A particle in a polyomino of 16 squares

· · A B · ·
· C D E F ·
· G H I J K
L M N O P ·

A to P are unit squares. Bound the lowest eigenvalue λ of the continuum −∇² in the lettered region, with ψ = 0 on its walls. Then bound the probabilities of some well-occupied squares.

Bounds, including those on probabilities, are rounded outwards (lower ones down, upper ones up). Gaps and the probabilities' ranges come from the printed bounds.

Enlarging the region lowers λ, so the enclosing 6×4 box gives λ ≥ π²(1/36 + 1/16) ≥ 0.8910. Rounding it into a disc of the same area 16 also lowers it (Faber–Krahn), so λ ≥ 2.4048²π/16 ≥ 1.135. Along a wall-to-wall chord of length ℓ, the kinetic energy is at least π²/ℓ² per unit probability. Summed over the axis-parallel chords through a point, 1/ℓ² is 1/25 + 1/16 = 41/400 in H, I, N and O; 1/16 + 1/16 = 1/8 in D and E; 1/25 + 1/9 = 34/225 in G, J, M and P; 1/16 + 1/9 = 25/144 in C and F; 1/16 + 1/4 = 5/16 in A and B; 1/25 + 1 = 26/25 in K and L. So λ ≥ 41π²/400 ≥ 1.011.

The inscribed 4×3 rectangle CDEFGHIJMNOP gives λ ≤ 25π²/144 ≤ 1.714. A better trial state mixes the normalized ground states of two rectangles, each extended by zero: u₁ on CDEFGHIJMNOP (4×3, level 1.714) and u₂ on ABDEHINO (2×4, level 3.085). Where they overlap, (∫uᵢuⱼ, ∫∇uᵢ·∇uⱼ) is (0.756, 0.934) for u₁u₂. These are rounded to the safe side, and ψ = 5u₁ + u₂ has ∫ψ² ≥ 33.56 and ∫|∇ψ|² ≤ 55.275, so λ ≤ 1.648.

Hersch's method gives each shared edge its own number p, and adds p∫ψ² over that edge to the energy on one side and −p∫ψ² on the other, which changes nothing in total. Each square then separates into intervals with these Robin coefficients at their ends (∞ at walls), and λ is at least the lowest square's level. The table gives each interval's two coefficients and its ground state, with rounded constants and coordinates measured within the square, and adds up the exact levels, each rounded down.

square | x ends: ground state | y ends: ground state | level ≥
A | (∞, −0.03): sin(1.55x) | (−1.32, ∞): sinh(1.01(1−y)) | 2.407 − 1.024 = 1.383
B | (0.03, ∞): sin(1.59(1−x)) | (−1.35, ∞): sinh(1.06(1−y)) | 2.527 − 1.127 = 1.400
C | (∞, −1.19): sinh(0.769x) | (−0.23, ∞): sin(1.41(1−y)) | −0.593 + 1.985 = 1.392
D | (1.19, −0.02): cos(0.901x − 0.92) | (−0.23, 1.32): sin(0.755(1−y) + 0.52) | 0.811 + 0.570 = 1.381
E | (0.02, 1.03): cos(0.884x − 0.023) | (−0.22, 1.35): sin(0.773(1−y) + 0.52) | 0.781 + 0.598 = 1.379
F | (−1.03, ∞): sinh(0.301(1−x)) | (−0.45, ∞): sin(1.22(1−y)) | −0.091 + 1.479 = 1.388
G | (∞, −0.75): sin(0.845x) | (0.5, 0.23): cos(0.821y − 0.55) | 0.713 + 0.673 = 1.386
H | (0.75, −0.03): cos(0.747x − 0.79) | (0.7, 0.23): cos(0.906y − 0.66) | 0.558 + 0.821 = 1.379
I | (0.03, 0.65): cos(0.752x − 0.040) | (0.7, 0.22): cos(0.900y − 0.66) | 0.566 + 0.810 = 1.376
J | (−0.65, 2.93): sin(0.460(1−x) + 0.16) | (0.9, 0.45): cos(1.09y − 0.69) | 0.212 + 1.177 = 1.389
K | (−2.93, ∞): sinh(2.91(1−x)) | (∞, ∞): sin(πy) | −8.485 + 9.869 = 1.384
L | (∞, −2.93): sinh(2.91x) | (∞, ∞): sin(πy) | −8.485 + 9.869 = 1.384
M | (2.93, −0.73): sin(0.188x + 0.064) | (∞, −0.5): sin(1.17y) | 0.035 + 1.358 = 1.393
N | (0.73, −0.03): cos(0.739x − 0.78) | (∞, −0.7): sin(0.921y) | 0.545 + 0.847 = 1.392
O | (0.03, 0.6): cos(0.729x − 0.041) | (∞, −0.7): sin(0.921y) | 0.532 + 0.847 = 1.379
P | (−0.6, ∞): sin(1.05(1−x)) | (∞, −0.9): sin(0.542y) | 1.108 + 0.294 = 1.402

Hence λ ≥ 1.376, set by I. Subdividing tightens this. Each row below uses the optimal p on its grid for the lower bound, and Rayleigh–Ritz with piecewise biquadratic functions for the upper one. Graded parts grow as 1:3:5:… from both ends.

parts per side | numbers p | functions | lower | upper | gap/upper | time
1 | 22 | 45 | 1.382 | 1.461 | 5.4% | 9 ms
2 equal | 108 | 217 | 1.409 | 1.452 | 3.0% | 30 ms
4 equal | 472 | 945 | 1.428 | 1.449 | 1.4% | 60 ms
8 equal | 1968 | 3937 | 1.4379 | 1.4469 | 0.62% | 0.3 s
8 graded | 1968 | 3937 | 1.4416 | 1.4462 | 0.32% | 0.2 s
16 graded | 8032 | 16065 | 1.4446 | 1.4460 | 0.097% | 1.0 s

The certificate's 1.376 closes 77% of the gap between Faber–Krahn's 1.135 and the upper bound 1.4460.

Add a potential ±v where the ground state has probability P. As a trial state it gives λ(±v) ≤ λ ± vP, so with λ ≤ 1.4460, Hersch's lower bounds on λ(+v) and λ(−v) confine P.

place | v | λ(+v) ≥ | λ(−v) ≥ | proved range of P | best trial state
I | 0.2 | 1.4862 | 1.3994 | 20.1% to 23.3% | 21.7%
H | 0.2 | 1.4843 | 1.4013 | 19.1% to 22.4% | 20.8%
E | 0.2 | 1.4697 | 1.4163 | 11.8% to 14.9% | 13.3%
D | 0.2 | 1.4689 | 1.4172 | 11.4% to 14.4% | 12.9%